The three lowest ¹S levels of Li⁺, with the repulsion screened at κ = 1

Two electrons move in continuous space around a fixed nucleus of charge 3. In atomic units,
H = p₁²/2 + p₂²/2 − 3/r₁ − 3/r₂ + exp(−r₁₂)/r₁₂.
The ¹S sector has L = 0, even parity and symmetry in the positions of 1 and 2. Its continuum starts at E∞ = −4.5, the 1s energy of Li²⁺. Enclose its lowest levels E₁ ≤ E₂ ≤ E₃, relative to the binding energies Bₖ = E∞ − Eₖ, taking the bound on E₄ from a homotopy.

Bounds and the final ranges are rounded outwards (lower ends down, upper ends up), but Ritz values along the path to the nearest. Gaps, shortfalls and margins come from the printed numbers, unless stated otherwise.

The start. Dropping exp(−r₁₂)/r₁₂ leaves the hydrogenic H(0), whose lowest ¹S levels are at least −9.0000 (1s²), −5.6250 (1s2s), −5.0000 (1s3s), −4.7813 (1s4s), −4.6800 (1s5s), −4.6250 (1s6s), −4.5919 (1s7s) and −4.5704 (1s8s).

The homotopy. H(t) = H(0) + t × exp(−r₁₂)/r₁₂ increases with t, so a lower bound on a level holds for all later t. Each step picks a t at which level j is still under the known bound ρ on level j + 1, and bounds level j by Temple's inequality, Eⱼ ≥ ⟨H⟩ − σ²/(ρ − ⟨H⟩), for a function of 101 terms with variance σ². It starts from H(0)'s level 7, and rounds each bound down:
t | known | ⟨H(t)⟩ | σ² | new
1 | E₇ ≥ −4.5919 | −4.61792 | 1.48e-5 | E₆ ≥ −4.6185
1 | E₆ ≥ −4.6185 | −4.65950 | 3.60e-4 | E₅ ≥ −4.6683
1 | E₅ ≥ −4.6683 | −4.73385 | 0.001588 | E₄ ≥ −4.7581
So the index falls from 7 to 4, and that level's Ritz value at t = 1 is −4.7578.

The lowest Ritz values along the path, in the homotopy's space of 101 terms:
t | E₁ | E₂ | E₃ | E₄ | E₅
0 | −9.0000 | −5.6250 | −5.0000 | −4.7813 | −4.6800
0.25 | −8.7197 | −5.5679 | −4.9848 | −4.7750 | −4.6769
0.5 | −8.4546 | −5.5162 | −4.9704 | −4.7691 | −4.6738
0.75 | −8.2043 | −5.4696 | −4.9568 | −4.7633 | −4.6709
1 | −7.9683 | −5.4275 | −4.9440 | −4.7578 | −4.6680

Temple and Lehmann. Take the bound on E₄ as ρ = −4.7581. No level lies between E₃ and ρ, so (H − E₃)(H + 4.7581) ≥ 0. Any ψ with ⟨H⟩ < −4.7581 and variance σ² then gives E₃ ≥ ⟨H⟩ − σ²/(−4.7581 − ⟨H⟩). Temple's bound uses the third Rayleigh–Ritz function, and Lehmann's the function that maximizes the right-hand side, among
ψ = P(Ω) exp(−3r₁ − 1.1r₂) + P(Ω − 2) exp(−4.5r₁ − 4.5r₂) + (1 ↔ 2),
where each P(n) is any polynomial of degree n in r₁, r₂, r₁₂ (absent for n < 0). The table gives the Ritz upper bound, that function's variance, the two lower bounds, and the gap from Lehmann to Ritz.
Ω | terms | Ritz | σ² | Temple | Lehmann | gap/B₃ | seconds
1 | 4 | −0.69 | 42.7 | – | – | – | 0.03
2 | 11 | −4.8813 | 0.925 | −12.4 | −5.44 | 1.3 | 0.06
3 | 23 | −4.9431 | 0.01405 | −5.020 | −4.975 | 0.072 | 0.1
4 | 42 | −4.9439 | 0.00314 | −4.961 | −4.9485 | 0.010 | 0.3
5 | 69 | −4.94402 | 2.11e-4 | −4.9452 | −4.94454 | 0.0012 | 0.7
6 | 106 | −4.944029 | 3.33e-5 | −4.94421 | −4.944106 | 1.7e-4 | 1
7 | 154 | −4.944030 | 7.12e-6 | −4.944069 | −4.944048 | 4.1e-5 | 3
Up to Ω = 1 the Ritz value exceeds −4.7581, so no lower bound is given. Interval arithmetic certifies −4.944048 ≤ E₃ ≤ −4.944030, and the upper bound gives the scale B₃ ≈ 0.4440.

A certificate of 10 terms:
ψ = (1 − 1.37r₂ + 0.0381r₁²r₂ − 0.0438r₁²r₁₂ + 0.0457r₂⁴) exp(−3r₁ − 1.1r₂) + (−0.429r₂ + 0.432r₁₂ − 1.33r₁r₂ + 2.49r₂r₁₂ − 0.686r₁₂²) exp(−4.5r₁ − 4.5r₂) + (1 ↔ 2)
has ⟨H⟩ ≈ −4.9420 and σ² ≈ 0.00400. Subtracting 0.00400/0.1839 gives E₃ ≥ −4.964, which is 0.045 B₃ short of the upper bound. Refitting without each term in turn, with unrounded coefficients, multiplies the shortfall by 13, 14, 1.1, 1.3, 25, 1.2, 2.1, 2.3, 2.6, 1.9.

Where the slack in E₃ is. By quadrature, each range of the larger distance holds these shares of the Ritz function's probability and variance:
max(r₁, r₂) | probability at Ω = 6 | σ² at Ω = 3 | σ² at Ω = 6
below 0.2 | < 0.1% | 24.6% | 39.0%
0.2 to 0.9 | 2.1% | 58.0% | 34.3%
0.9 to 5 | 44.4% | 14.9% | 24.3%
5 to 10 | 53.0% | 2.4% | 2.3%
above 10 | 0.5% | 0.1% | 0.1%

Level 2. The lower bound on E₃, rounded down, now serves as ρ = −4.945, with
ψ = P(Ω) exp(−3r₁ − 2.2r₂) + P(Ω − 2) exp(−4.5r₁ − 4.5r₂) + (1 ↔ 2).
Ω | terms | Ritz | σ² | Temple | Lehmann | gap/B₂ | seconds
1 | 4 | −4.73 | 5.94 | – | – | – | 0.02
2 | 11 | −5.37 | 1.00 | −7.8 | −5.68 | 0.33 | 0.06
3 | 23 | −5.421 | 0.122 | −5.68 | −5.441 | 0.022 | 0.1
4 | 42 | −5.4270 | 0.0116 | −5.452 | −5.4286 | 0.0017 | 0.2
5 | 69 | −5.42745 | 8.76e-4 | −5.4293 | −5.42763 | 1.9e-4 | 0.6
6 | 106 | −5.427471 | 5.93e-5 | −5.42760 | −5.427502 | 3.3e-5 | 2
7 | 154 | −5.4274727 | 9.17e-6 | −5.427492 | −5.4274812 | 9.2e-6 | 3
Up to Ω = 1 the Ritz value exceeds −4.945, so no lower bound is given. At Ω = 2, by the unrounded values, Lehmann gives up about 0.033 in ⟨H⟩ to cut σ² from 1.00 to 0.134. So −5.4274812 ≤ E₂ ≤ −5.4274727, and the upper bound gives the scale B₂ ≈ 0.9275.

A certificate of 9 terms:
ψ = (r₁ + 0.115r₁₂ − 0.504r₂² − 1.24r₁r₂ − 0.0625r₁r₁₂ + 0.661r₁r₂² − 0.226r₂⁴ − 0.0947r₁r₂²r₁₂) exp(−3r₁ − 2.2r₂) + (0.397) exp(−4.5r₁ − 4.5r₂) + (1 ↔ 2)
has ⟨H⟩ ≈ −5.420 and σ² ≈ 0.0521. Subtracting 0.0521/0.475 gives E₂ ≥ −5.53, which is 0.11 B₂ short of the upper bound. Refitted without each term in turn, the shortfall grows by factors of 5.9, 1.9, 2.6, 3.4, 1.1, 2.1, 11, 1.3, 6.7.

What mattered for E₂. With the space at Ω = 6 restricted in one way at a time, the unrounded bounds lie this far from the unrounded Ritz value at Ω = 7, in units of B₂:
restriction | terms | Ritz above | Lehmann below
full space | 106 | 9.8e-7 | 3.1e-5
without exp(−4.5r₁ − 4.5r₂) | 84 | 5.6e-6 | 4.3e-4
no r₁₂ in P | 37 | 0.0033 | 0.057
even powers of r₁₂ in P | 64 | 3.8e-4 | 0.049
P linear in r₁₂ | 64 | 1.3e-4 | 0.013
P quadratic in r₁₂ | 83 | 7.0e-6 | 9.0e-4

Level 1. The lower bound on E₂, rounded down, now serves as ρ = −5.43, with
ψ = P(Ω) exp(−3r₁ − 3r₂) + P(Ω − 2) exp(−6.6r₁ − 6.6r₂) + (1 ↔ 2).
Ω | terms | Ritz | σ² | Temple | Lehmann | gap/B₁ | seconds
0 | 1 | −7.847 | 2.26 | −8.79 | −8.79 | 0.27 | 0.02
1 | 3 | −7.959 | 0.319 | −8.09 | −8.025 | 0.019 | 0.02
2 | 8 | −7.9679 | 0.0365 | −7.983 | −7.9759 | 0.0023 | 0.06
3 | 16 | −7.9682 | 0.00838 | −7.9716 | −7.9703 | 6.1e-4 | 0.1
5 | 47 | −7.968341 | 2.68e-4 | −7.96845 | −7.968406 | 1.9e-5 | 0.4
7 | 104 | −7.96834318 | 9.46e-6 | −7.9683470 | −7.9683453 | 6.1e-7 | 2
So −7.9683453 ≤ E₁ ≤ −7.96834318, and the upper bound gives the scale B₁ ≈ 3.468.

A certificate of 8 terms:
ψ = (1 + 0.3r₂ + 0.4r₁₂ − 0.23r₁r₂ + 0.3r₂r₁₂ − 0.21r₁₂² + 0.31r₂³) exp(−3r₁ − 3r₂) + (−6.1r₁r₂²) exp(−6.6r₁ − 6.6r₂) + (1 ↔ 2)
has ⟨H⟩ ≈ −7.96449 and σ² ≈ 0.0318. Subtracting 0.0318/2.53449 gives E₁ ≥ −7.9771, which is 0.0025 B₁ short of the upper bound. Refitted without each term in turn, the shortfall grows by factors of 83, 2.1, 13, 1.9, 1.9, 4.3, 1.5, 1.5.

Uncertified moments of three trial functions for E₁, where a cusp is the mean logarithmic slope of ψ at contact:
function | Ritz, Ω = 2 | Lehmann, Ω = 2 | Ritz, Ω = 7
⟨r₁⟩ = ⟨r₂⟩ | 0.5600 | 0.5628 | 0.5599
⟨r₁₂⟩ | 0.8386 | 0.8408 | 0.8385
⟨1/r₁₂⟩ | 1.608 | 1.601 | 1.608
cusp in r₁ (Kato's value: −3) | −2.997 | −3.006 | −3.000
cusp in r₁₂ (Kato's value: 0.5) | 0.396 | 0.454 | 0.498

What the starting level buys:
start at t = 0 | steps in t | E₄ ≥ | margin over E₃'s upper bound, in B₃
E₄ ≥ −4.7813 | none | −4.7813 | 0.37
E₅ ≥ −4.68 | 1 | −4.7584 | 0.42
E₆ ≥ −4.625 | 1, 1 | −4.7582 | 0.42
E₇ ≥ −4.5919 | 1, 1, 1 | −4.7581 | 0.42
E₈ ≥ −4.5704 | 1, 1, 1, 1 | −4.7581 | 0.42

What follows. One unit of energy is about 27.211 eV, and the approximate values come from the lower ends. The last 2 columns show how far each lower bound falls short of the best upper one, divided by that level's scale.
k | Bₖ | ≈ Bₖ in eV | H(0) | Lehmann
1 | 3.46834318 to 3.46834530 | 94.4 | 0.30 | 6.1e-7
2 | 0.9274727 to 0.9274812 | 25.2 | 0.21 | 9.2e-6
3 | 0.444030 to 0.444048 | 12.1 | 0.13 | 4.1e-5
The fourth ¹S level is bound by at most 0.26.